Three qubits on a chain with XY exchange, and two modes with longitudinal and bond coupling

With Pauli matrices X, Y, Z and untruncated oscillators a and b, in units of a's quantum,
H = 0.5(Z₁ + Z₂ + Z₃) + 0.25(X₁X₂ + Y₁Y₂ + X₂X₃ + Y₂Y₃) + a†a + 1.5b†b + (0.3(Z₁ + Z₃) − 0.6Z₂)(a + a†) + 0.3(X₁X₂ + Y₁Y₂ − X₂X₃ − Y₂Y₃)(b + b†).
Bound the ground energy E from below, by sums of squares and by constraints on the ground state's moments.

Bounds are rounded outwards (lower ones down, upper ones up). Gaps and percentages come from the printed numbers, unless stated otherwise.

H is real and commutes with Z₁Z₂Z₃ and the relabelling (3 → 1, 1 → 3, b → −b). A Ritz state with up to 16 quanta gives E ≤ −2.224869, which is S ≈ 0.725 below the uncoupled level at −1.500. Dropping the squares A†A with A = 0.3(Z₁ + Z₃) − 0.6Z₂ + a and 1.5A†A with A = 0.2(X₁X₂ + Y₁Y₂ − X₂X₃ − Y₂Y₃) + b leaves −0.78 + 0.5(Z₁ + Z₂ + Z₃) + 0.25(X₁X₂ + Y₁Y₂ + X₂X₃ + Y₂Y₃) + 0.48(Z₁Z₂ + Z₂Z₃) + 0.12(X₁X₃ + Y₁Y₃) − 0.18Z₁Z₃, so E ≥ −2.6929, a gap of 0.65 S.

Any other squares A†A may be dropped too, if what remains acts on the qubits alone. Letting A combine a, a†, b, b† and qubit operators of the same symmetry gives −2.3972, closing 63% of that gap. Further terms in A, the best pair first, with the runners-up in brackets:
Z₂b and Z₂b†: −2.3762, 68% closed (in their place, the pair with Z₁Z₃b would reach about −2.3762 and that with X₁X₃b −2.3800).
X₁X₃a and X₁X₃a†: −2.3724, 68% closed (in their place, the pair with Y₁Y₃a would reach about −2.3724 and that with X₁Z₂X₃a −2.3724).
(X₁X₂a − X₂X₃a) and (X₁X₂a† − X₂X₃a†): −2.2588, 93% closed (in their place, the pair with (i(X₁Y₂a − Y₂X₃a)) would reach about −2.2588 and that with (i(Y₁X₂Z₃a − Z₁X₂Y₃a)) −2.2588).
X₁X₃b and X₁X₃b†: −2.2504, 95% closed (in their place, the pair with Y₁Z₂Y₃b would reach about −2.2505 and that with (X₁X₂a + X₂X₃a) −2.2505).
(X₁X₂a + X₂X₃a) and (X₁X₂a† + X₂X₃a†): −2.2432, 96% closed (in their place, the pair with (Y₁Y₂Z₃a + Z₁Y₂Y₃a) would reach about −2.2432 and that with Z₂a −2.2443).

Pruned and rounded, such a certificate is H = R + Σ Qᵢⱼvᵢ†vⱼ, with Q positive semidefinite and given by its lower triangle:
v = (Z₂, i(X₁Y₃ + Y₁X₃), X₁X₂Z₃ + Z₁X₂X₃, X₁Z₂X₃, a, X₁X₃a),
Q = [0.128; 0.083, 0.056; 0.045, 0.03, 0.017; 0.087, 0.057, 0.031, 0.061; −0.139, −0.091, −0.049, −0.095, 0.153; −0.217, −0.143, −0.077, −0.149, 0.237, 0.373].
v = (i(X₁Y₂ − Y₂X₃), i(Y₁X₂ − X₂Y₃), i(X₁Y₃ − Y₁X₃), b, Z₂b, Z₂b†, X₁X₂a − X₂X₃a, X₁X₂a† − X₂X₃a†),
Q = [0.127; −0.119, 0.119; 0.078, −0.049, 0.157; 0, 0, 0, 0.001; 0.205, −0.214, 0.069, 0, 1.404; 0.095, −0.086, 0.069, 0, 0, 0.095; 0.113, −0.124, −0.014, 0, 0.028, 0.106, 0.206; 0.043, −0.033, 0.063, 0, 0.106, 0.028, 0, 0.031].
Expanding reproduces H's terms with oscillators, for example:
Z₁a: 0.143 + 0.124 + 0.033 = 0.3
Z₂a: −0.139 − 0.149 − 2·0.113 − 2·0.043 = −0.6
X₁X₂b: 0.205 + 0.095 = 0.3
Y₁Y₂b: 0.214 + 0.086 = 0.3
a†a: 0.153 + 0.373 + 2·0.206 + 2·0.031 = 1
b†b: 0.001 + 1.404 + 0.095 = 1.5
iY₁X₂a: −0.077 + 0.014 + 0.063 = 0
iX₁Y₃a: 0.091 − 0.124 + 0.033 = 0
X₁X₂Z₃a: −0.049 − 0.014 + 0.063 = 0
X₁Z₂X₃a: −0.217 − 0.095 + 2·0.113 + 2·0.043 = 0
What remains is R = −1.298 + 0.5(Z₁ + Z₂ + Z₃) + 0.092(X₁X₂ + X₂X₃) + 0.032(Y₁Y₂ + Y₂Y₃) + 0.352(Z₁Z₂ + Z₂Z₃) + 0.142X₁X₃ + 0.204Y₁Y₃ + 0.202Z₁Z₃, whose lowest eigenvalue gives E ≥ −2.347. This short version closes 74% of the first gap.

Allowing every A that is linear in the oscillators is the same as minimizing ⟨H⟩ over moments of degree 2 with all ⟨A†A⟩ ≥ 0, and gives −2.2260. An eigenstate also has ⟨[H, O]⟩ = 0, which that optimum violates. Of the most violated cases, these four gain most, with shares from unrounded bounds:
[H, X₁X₂Z₃a] = −0.3X₁X₂ − 0.6iX₁Y₂Z₃ + 0.3iY₁X₂Z₃ − 0.5iX₁Y₃a − X₁X₂Z₃a + i(X₁Y₂Z₃a + Y₁X₂Z₃a) + 0.6i(X₁Y₃ab + X₁Y₃b†a) − 1.2i(X₁Y₂Z₃a² + X₁Y₂Z₃a†a) + 0.6i(Y₁X₂Z₃a² + Y₁X₂Z₃a†a) has the mean −0.0089. Imposed alone, it closes 2.7% of what is left.
[H, Y₁Y₂Z₃a] = −0.3Y₁Y₂ − 0.3iX₁Y₂Z₃ + 0.6iY₁X₂Z₃ + 0.5iY₁X₃a − i(X₁Y₂Z₃a + Y₁X₂Z₃a) − Y₁Y₂Z₃a − 0.6i(Y₁X₃ab + Y₁X₃b†a) − 0.6i(X₁Y₂Z₃a² + X₁Y₂Z₃a†a) + 1.2i(Y₁X₂Z₃a² + Y₁X₂Z₃a†a) has the mean −0.0089. Imposed alone, it closes 2.7% of what is left.
[H, Y₁Y₂a] = −0.3iX₁Y₂ + 0.6iY₁X₂ − 0.3Y₁Y₂Z₃ − i(X₁Y₂a + Y₁X₂a) − Y₁Y₂a + 0.5iY₁Z₂X₃a − 0.6i(X₁Y₂a² + X₁Y₂a†a) + 1.2i(Y₁X₂a² + Y₁X₂a†a) − 0.6i(Y₁Z₂X₃ab + Y₁Z₂X₃b†a) has the mean 0.0089. Imposed alone, it closes 2.7% of what is left.
[H, X₁X₂a] = −0.6iX₁Y₂ + 0.3iY₁X₂ − 0.3X₁X₂Z₃ − X₁X₂a + i(X₁Y₂a + Y₁X₂a) − 0.5iX₁Z₂Y₃a − 1.2i(X₁Y₂a² + X₁Y₂a†a) + 0.6i(Y₁X₂a² + Y₁X₂a†a) + 0.6i(X₁Z₂Y₃ab + X₁Z₂Y₃b†a) has the mean 0.0089. Imposed alone, it closes 2.7% of what is left.
A ground state has ⟨O†[H, O]⟩ ≥ 0 as well, since O cannot lower its energy. The cases that limit the fourth moments are
O = a²: ⟨0.6(Z₁a†²a + Z₃a†²a) − 1.2Z₂a†²a + 2a†²a²⟩ ≤ 0.
O = ab: ⟨0.3(Z₁a†b†b + Z₃a†b†b) − 0.6Z₂a†b†b + 0.3(X₁X₂a†b†a + Y₁Y₂a†b†a − X₂X₃a†b†a − Y₂Y₃a†b†a) + 2.5a†b†ab⟩ ≤ 0.
O = b²: ⟨0.6(X₁X₂b†²b + Y₁Y₂b†²b − X₂X₃b†²b − Y₂Y₃b†²b) + 3b†²b²⟩ ≤ 0.

In the table O runs over the products whose commutator fits the degree, and ⟨Oᵢ†[H, Oⱼ]⟩ is a positive matrix. A row keeps the bound from a subset of its constraints if that came out higher.
constraints | moments | lower bound | gap/S | time
degree 2: squares | 137 | −2.2260 | 0.0016 | 30 ms
and [H, O] | 137 | −2.22551 | 8.8e-4 | 30 ms
and O†[H, O] | 137 | −2.22551 | 8.8e-4 | 0.2 s
degree 4: squares alone | 595 | −2.2260 | 0.0016 | 1 s
and O†[H, O] for O = a², ab, b² | 595 | −2.224956 | 1.2e-4 | 1 s
and [H, O] | 595 | −2.224900 | 4.3e-5 | 2 s
and O†[H, O] | 595 | −2.224900* | 4.3e-5 | 10 s
*Proved, but the solver was too inaccurate to tell whether these constraints give more.
Squares of degree 4 alone gain nothing, as their quartic terms cannot cancel. The solver's residuals are bounded with the ground state's ‖aᵏψ‖ ≤ 1.2ᵏ and ‖bᵏψ‖ ≤ 0.8ᵏ, which follow from taking those powers for O. Maximizing ⟨H⟩ under the last row's constraints gives E ≤ −2.2238 with no trial state.

With ⟨H⟩ held below the Ritz bound, the sixth row encloses these moments of the equal mixture of ground states:
moment | first row's optimum (uncertified) | proved
⟨Z₁⟩ | −0.916 | [−0.9182, −0.9180]
⟨Z₂⟩ | 0.833 | [0.8361, 0.8364]
⟨X₁X₂⟩ | −0.265 | [−0.2644, −0.2642]
⟨Y₁Y₂⟩ | −0.265 | [−0.2644, −0.2642]
⟨Z₁a⟩ | −0.998 | [−1.0012, −1.0010]
⟨Z₂a⟩ | 0.948 | [0.9495, 0.9498]
⟨X₁X₂b⟩ | −0.133 | [−0.1315, −0.1313]
⟨Y₁Y₂b⟩ | −0.133 | [−0.1315, −0.1313]
⟨a²⟩ | 1.168 | [1.1703, 1.1706]